A ground-state bootstrap for a spin-½ chain with XIX, XZ and X terms

Each site n ∈ ℤ has a spin ½, with Pauli matrices Xₙ, Yₙ, Zₙ, and

H = Σₙ [−XₙXₙ₊₂ − 2 XₙZₙ₊₁ − 0.5 Xₙ].

Without a trial state, bound ⟨XₙZₙ₊₁⟩ and the energy per site, e, in every translation-invariant ground state.

Bounds are rounded outwards (lower ones down, upper ones up). Widths and percentages come from the printed bounds.

A ground state is stationary and no local operator A can lower its energy, so ⟨[H, A]⟩ = 0 and ⟨A†[H, A]⟩ ≥ 0. Here

[H, Xₙ] = 2i(−2Xₙ₋₁Yₙ),
[H, Yₙ] = 2i(−0.5Zₙ + 2Xₙ₋₁Xₙ − 2ZₙZₙ₊₁ − Xₙ₋₂Zₙ − ZₙXₙ₊₂),
[H, Zₙ] = 2i(0.5Yₙ + 2YₙZₙ₊₁ + Xₙ₋₂Yₙ + YₙXₙ₊₂).

A semidefinite program over locally translation-invariant density matrices on four spins gives only ⟨XₙZₙ₊₁⟩ ≥ −0.708. Each line adds one equation, or the real part of one inequality, rescaled and with its strings translated to the origin. It was picked for its gain and brevity, from up to 12 violated ones tried at that step. Its value at the previous optimum and the program's new bound follow. Any last steps that gained almost nothing are left out.
- A = Y₂ − 2iX₁X₂: ⟨X₁ + 40X₁Z₂ + 4X₁X₃⟩ ≥ 16 (was −28.28), and now ⟨XₙZₙ₊₁⟩ ≥ 0.283.
- A = 2X₁ + iY₁X₂: ⟨X₁ + 20X₁Z₂ − 12X₁X₃⟩ ≥ 0 (was −4.58), and now ⟨XₙZₙ₊₁⟩ ≥ 0.319.
- A = 2X₂ + iX₁Y₂: ⟨X₁ + 28X₁Z₂ + 4X₁X₃⟩ ≥ 16 (was 12.16), and now ⟨XₙZₙ₊₁⟩ ≥ 0.427.
- A = Y₁X₂: ⟨Z₁X₂ − 4X₁X₂X₃ + 2Z₁X₂X₃ + 2X₁Z₃X₄⟩ = 0 (was −0.71), and now ⟨XₙZₙ₊₁⟩ ≥ 0.436.

Starting afresh from ⟨XₙZₙ₊₁⟩ ≤ 0.708:
- A = X₁Y₂: ⟨4X₁ − X₁Z₂ − 2X₁X₂Z₃ − 4X₁Y₂Y₃ − 4X₁Z₂Z₃ − 2X₁Z₂X₄⟩ = 0 (was −0.71), and now ⟨XₙZₙ₊₁⟩ ≤ 0.695.
- A = Y₁X₂ + 3iZ₁X₂: ⟨7X₁ − 2X₁Z₂ − 20X₁X₃⟩ ≤ −3 (was 8.61), and now ⟨XₙZₙ₊₁⟩ ≤ 0.690.

Starting afresh from e ≤ 2.013:
- A = Z₁ − iY₁Z₂: ⟨3X₁ − 2Z₁ + 16X₁Z₂ − 4Z₁X₂ + 12X₁X₃ − 4X₁Z₄⟩ ≥ 8 (was −23.99), and now e ≤ −0.039.
- A = Y₁ + Y₂ − 2iX₁X₂: ⟨X₁ + 24X₁Z₂ − 8Y₁Y₂ + 4Z₁X₂ − 4X₁X₃⟩ ≥ 8 (was −18.23), and now e ≤ −0.392.
- A = 2X₂ + iX₁Y₂ + iY₁Z₂: ⟨3X₁ − 2Z₁ + 36X₁Z₂ − 8Y₁Y₂ + 16Z₁X₂ + 4X₁X₃ − 8Z₁Z₃ − 4Z₁X₄⟩ ≥ 16 (was 2.65), and now e ≤ −0.570.

The state may be averaged over complex conjugation and over the Pauli strings that commute with H, which settles many equations. With the remaining ones that fit the window (for single strings A within it), and the inequalities of all A on k adjacent spins, the bounds are as follows. Widths are those of e, relative to the estimate |e| ≈ 2.14066 from the trial state below.

spins | k | equations | ⟨XₙZₙ₊₁⟩ | e | width / |e| | time
3 | 1 | 1 | −0.001 to 0.708 | −2.283 to 0.001 | 107% | 0.04 s
4 | 2 | 6 | 0.462 to 0.688 | −2.205 to −1.081 | 53% | 0.1 s
5 | 3 | 28 | 0.503 to 0.631 | −2.1502 to −1.332 | 38% | 1 s
6 | 3 | 120 | 0.514 to 0.609 | −2.1502 to −1.403 | 35% | 34 s

A matrix-product state of bond dimension 16 has ⟨XₙZₙ₊₁⟩ = 0.5247 and proves e ≤ −2.14066. On five spins:

conditions | ⟨XₙZₙ₊₁⟩
equations only | −0.654 to 0.645
equations, k = 1 | −0.001 to 0.645
equations, k = 2 | 0.467 to 0.645
equations, k = 3 | 0.503 to 0.631
e ≤ −2.14066 only | 0.487 to 0.587
equations, k = 3, e ≤ −2.14066 | 0.521 to 0.546

The interval from commutators, of width 0.128, is 1.3 times wider than the one from the trial energy, of width 0.100. On five spins positivity alone gives e ≥ −2.1528, and commutators raise that to −2.1502, closing about 21% of its gap to −2.14066. Without a trial state, the best bounds are 0.514 ≤ ⟨XₙZₙ₊₁⟩ ≤ 0.609 and −2.1502 ≤ e ≤ −1.403. They come from the first table's row for six spins. The programs' certificates are not printed.